Nine neutrons in the 0i13/2 shell with J = 0 and J = 2 pairing: bounds on the lowest I = 31/2 level

Nine neutrons occupy one j = 13/2 orbit, a finite basis of 14 states, as in the simplest model of ¹⁹¹Pb on a ¹⁸²Pb core. In MeV,
H = −n₀ − 0.5 n₂,
where n_J counts the pairs of angular momentum J = 0, 2, …, 12. Bound E, the lowest of the three levels with total spin I = 31/2.

Bounds are rounded outwards (lower ones down, upper ones up), and the certificate's collected terms down. Gaps and percentages come from the printed numbers.

⟨H⟩ depends only on the mean n_J ≥ 0, so minimizing it under any conditions that every state obeys bounds E from below. There are 9·8/2 = 36 pairs, so E ≥ 36·(−1) = −36. Written as a sum over pairs, I² fixes X = 6 n₂ + 20 n₄ + 42 n₆ + 72 n₈ + 110 n₁₀ + 156 n₁₂ at I(I + 1) + 9·7·j(j + 1) = 1023/4 + 12285/4 = 3327. These sum rules give −14.674, at n₀ = 763/52 and n₁₂ ≈ 21.33.

The square of the rank-k multipole operator (k = 2, …, 13) can't be negative. Recoupled into pairs, it is G_k = 9 + 2 Σ R_k(J) n_J ≥ 0, with R_k(J) = −14{13/2 13/2 J; 13/2 13/2 k} (a 6j symbol). The five holes form pairs too. In a channel of w = 2J + 1 states, reordering the operators counts h_J = n_J + w(1 − 2·9/14) ≥ 0 of them, so n₀ ≥ 2/7, n₂ ≥ 10/7, n₄ ≥ 18/7, n₆ ≥ 26/7, n₈ ≥ 34/7, n₁₀ ≥ 6 and n₁₂ ≥ 50/7. With v particles unpaired (the seniority), the quasi-spin Casimir gives n₀ = (9 − v)(7 − v)/28. Only v = 5 occurs here, so n₀ = 2/7.

Of these 20 inequalities the minimum violates twelve. Each step imposes the violated one that raises the bound most. Only the closest runners-up are named, and bounds come from the unrounded minima.
1. G₁₃ ≈ 9 − 2 n₀ − 1.3 n₂ − 0.4673 n₄ − 0.0885 n₆ − 0.008 n₈ − 0.0003 n₁₀ − 3×10⁻⁶ n₁₂ is −20.3 there. Imposing G₁₃ ≥ 0 gives E ≥ −4.482, at n₀ ≈ 4.48, n₈ ≈ 3.69 and n₁₀ ≈ 27.83. In its place, G₃ (which was −36) would give −5.523, n₀ ≤ 2/7 would give −7.768 and G₅ (which was −37) would give −8.562.
2. Imposing n₀ ≤ 2/7 gives E ≥ −3.525, at n₀ = 2/7, n₂ ≈ 6.48, n₁₀ ≈ 27.67 and n₁₂ ≈ 1.57. In its place, n₄ ≥ 18/7 would give −3.895, G₉ (which was −13) would give −4.143 and n₂ ≥ 10/7 would give −4.272.
3. Imposing n₄ ≥ 18/7 gives E ≥ −3.063, at n₀ = 2/7, n₂ ≈ 5.55, n₄ = 18/7, n₁₀ ≈ 23.08 and n₁₂ ≈ 4.51. In its place, n₆ ≥ 26/7 would give −3.399.
4. G₃ = 9 − (48620 n₀ + 31603 n₂ + 2105 n₄ − 19994 n₆ − 16654 n₈ + 10725 n₁₀ + 17303 n₁₂)/24310 is −12.4 there. Imposing G₃ ≥ 0 gives E ≥ −2.901, at n₀ = 2/7, n₂ ≈ 5.23, n₄ = 18/7, n₈ ≈ 13.22 and n₁₂ ≈ 14.70. In its place, n₆ ≥ 26/7 would give −2.938.
5. G₅ = 9 − (184756 n₀ + 39083 n₂ − 81415 n₄ − 2886 n₆ + 64614 n₈ − 60159 n₁₀ + 73931 n₁₂)/92378 is −12.5 there. Imposing G₅ ≥ 0 gives E ≥ −2.166, at n₀ = 2/7, n₂ ≈ 3.76, n₄ = 18/7, n₈ ≈ 10.82, n₁₀ ≈ 9.18 and n₁₂ ≈ 9.39. In its place, n₁₀ ≥ 6 would give −2.420.
6. Imposing n₆ ≥ 26/7 gives E ≥ −2.094, at n₀ = 2/7, n₂ ≈ 3.62, n₄ = 18/7, n₆ = 26/7, n₈ ≈ 7.03, n₁₀ ≈ 7.35 and n₁₂ ≈ 11.43. In its place, G₁₀ (which was −1.4) would give −2.126.
Now all 20 hold, and G₁₃ is no longer tight. For a certificate, subtract the conditions with rounded multipliers, collect terms, and give all 36 pairs the lowest coefficient:
H ≥ H − 0.2742 (2/7 − n₀) − 0.1824 h₄ − 0.166 G₃ − 0.05876 G₅ − 0.01917 h₆ − 0.00283 (X − 3327)
≥ 7.85445 − 0.27628 n₀ − 0.27632 n₂ − 0.27642 n₄ − 0.27640 n₆ − 0.27639 n₈ − 0.27634 n₁₀ − 0.27631 n₁₂
≥ 7.85445 − 36·0.27642 ≥ −2.097. The unrounded certificate, which isn't printed, proves the stronger −2.094.
Leaving out one group at a time, the linear program falls to −2.910 without the odd-rank G_k, to −2.495 without seniority and to −2.392 without the hole pairs, and can spare the even-rank G_k.

Trial states in this sector bound E from above. One of greatest G₂, with n_J ≈ 0.29, 2.28, 3.50, 4.59, 6.28, 8.17, 10.89, gives E ≤ −1.423. The best I = 31/2 vector in 13 determinants (20 ms), with n_J ≈ 0.29, 2.34, 3.27, 4.62, 6.57, 8.03, 10.88, gives E ≤ −1.456. The best vector's excess of 0.641 MeV over −2.097 comes from the certificate's terms (multiplier times value in the unrounded state), led by 0.166·2.12 for G₃ (55%), 0.05876·2.39 for G₅ (22%), 0.1824·0.700 for h₄ (20%) and 0.01917·0.910 for h₆ (3%).

For O of the form a†a†a† (T1) or a†a†a (T2), the three-body terms of O†O + OO† ≥ 0 cancel, which leaves 34 matrix conditions on the n_J, of size ≤ 7. Step 6 violates eleven, above all T2 at rank 7/2. That one implies −86 n₀ − 82 n₂ + 154 n₄ + 51 n₆ − 51 n₈ + 69 n₁₀ − 58 n₁₂ ≥ 0, where step 6 has −250, and this cut alone gives −1.949. With all 34, a minimum (uncertified) has n_J ≈ 0.29, 2.89, 2.93, 4.70, 5.99, 8.14, 11.07.
conditions | E ≥ | gap | time
sum rules | −14.674 | 1322% | <1 ms
linear program | −2.094 | 64% | 2 ms
+ T1 | −2.088 | 63% | 30 ms
+ T2 | −1.730 | 27% | 70 ms
Gaps to the upper bound are shares of the 1 MeV spread of the pair energies. So −1.730 ≤ E ≤ −1.456 MeV, with the lower bound from the T2 row, whose own certificate isn't printed.

Nearby spins have these numbers of levels, two lower bounds and upper bound.
I | levels | linear program | + T1, T2 | E ≤
23/2 | 6 | −2.568 | −2.287 | −1.817
25/2 | 6 | −2.497 | −2.225 | −1.797
27/2 | 5 | −2.421 | −2.158 | −1.708
29/2 | 5 | −2.339 | −2.085 | −1.775
31/2 | 3 | −2.094 | −1.730 | −1.456
33/2 | 3 | −2.158 | −1.925 | −1.808
35/2 | 2 | −1.902 | −1.560 | −1.107
37/2 | 2 | −1.797 | −1.468 | −1.361
A further trial vector, of unrestricted spin, puts the ground state at or below −2.699. Run on all 22 possible spins, listed or not, the linear program leaves I ≤ 17/2 for it, the least bound among the rest being −2.693 at I = 19/2. Adding T1 and T2 proves that I = 13/2, the least bound among the rest being −2.633 at I = 21/2, where only the linear program was run.